Four bosons in a box with a barrier, in one dimension

Four bosons (ħ = m = 1) move in the continuum between hard walls at x = ±2, in the potential v(x) = 2χ[−0.25, 0.25], where χ is 1 on its interval and 0 elsewhere. They have the Rydberg-dressed repulsion w(r) = 0.5/[1 + r⁶]. E is the lowest level, and E′ the second level.

Bounds, including those on one-particle levels, are rounded outwards (lower ones down, upper ones up). Tabulated gaps come from the printed numbers.

The lowest one-particle levels are:
orbital | free wavenumber | energy to first order in v | certified at least
1 | (1/4)π | 0.308 + 0.494 | 0.690
2 | (1/2)π | 1.234 + 0.025 | 1.256
3 | (3/4)π | 2.776 + 0.446 | 3.247
Dropping w gives E ≥ 4 × 0.690 = 2.760.

A preliminary trial state gives E ≤ 4.33. Bazley's inequality w ≥ P[P(w + c)⁻¹P]⁻¹P − c holds for any projection P and shift c > 0. If P keeps the orbital products with energy under the cutoff 4.33 + 6c, all others stay at or above 4.33, and a finite matrix gives the bound. Projected singly, the pairs in the orbitals (1,1,1,1), even or odd under exchange, would trade means for harmonic means:
pair | number | ⟨w⟩ | 1/⟨1/(w + 0.1)⟩ − 0.1
(1,1) even | 6 | 0.286 | 0.143
First order is about 2.760 + 6 × 0.286 ≈ 4.476. The cutoff 4.93 keeps four states and gives 4.111. The best trial state's main configurations in the first eight orbitals have these uncertified weights.
orbitals | energy | in that matrix's lowest state | in the best trial state
(1,1,1,1) | 4 × 0.690 = 2.760 | 0.9295 | 0.9185
(1,1,2,2) | 2 × 0.690 + 2 × 1.256 = 3.892 | 0.0705 | 0.0621
(1,1,1,3) | 3 × 0.690 + 3.247 = 5.317 | left out | 0.0165
(2,2,2,2) | 4 × 1.256 = 5.024 | left out | 0.0023
(1,1,3,3) | 2 × 0.690 + 2 × 3.247 = 7.874 | left out | 0.0005
all others | – | under 0.0005 | 0.0001

Rayleigh–Ritz gives upper bounds, and gaps are relative to w's effect, 1.56.
c | cutoff | states | lower | upper | gap | time
0.1 | 4.93 | 4 | 4.11 | 4.38 | 17% | 20 ms
0.5 | 7.33 | 10 | 4.268 | 4.325 | 3.7% | 20 ms
1.5 | 13.33 | 33 | 4.3168 | 4.3217 | 0.31% | 30 ms
3 | 22.33 | 88 | 4.3198 | 4.3214 | 0.10% | 30 ms
7 | 46.33 | 361 | 4.32102 | 4.32120 | 0.012% | 80 ms
15 | 94.33 | 1437 | 4.32105 | 4.32120 | 0.0096% | 1.1 s
At the fixed cutoff 46.33, c = 0.35 gives 4.32068, c = 3.5 gives 4.32099, c = 7 gives 4.32102 and c = 7.7 gives only the omitted states' 46.33 − 6 × 7.7 = 0.13. Altogether 4.32105 ≤ E ≤ 4.32120. Even without w, the enclosures of the orbital energies would leave a gap of 0.00016.

The same method encloses the other states.
state | bound without w | main orbitals and weight | lower | upper | minus E
second level | 3.326 | (1,1,1,2), 84% | 5.21290 | 5.21302 | [0.89170, 0.89197]
third level | 3.892 | (1,1,2,2), 61% | 5.902420 | 5.902504 | [1.581220, 1.581454]

Other repulsions give:
w | E | E′ − E
0.05/[1 + r⁶] | [2.93249, 2.93266] | [0.60618, 0.60649]
0.125/[1 + r⁶] | [3.17991, 3.18008] | [0.66386, 0.66416]
0.25/[1 + r⁶] | [3.57618, 3.57635] | [0.75074, 0.75105]
0.75/[1 + r⁶] | [5.01792, 5.01813] | [1.00649, 1.00689]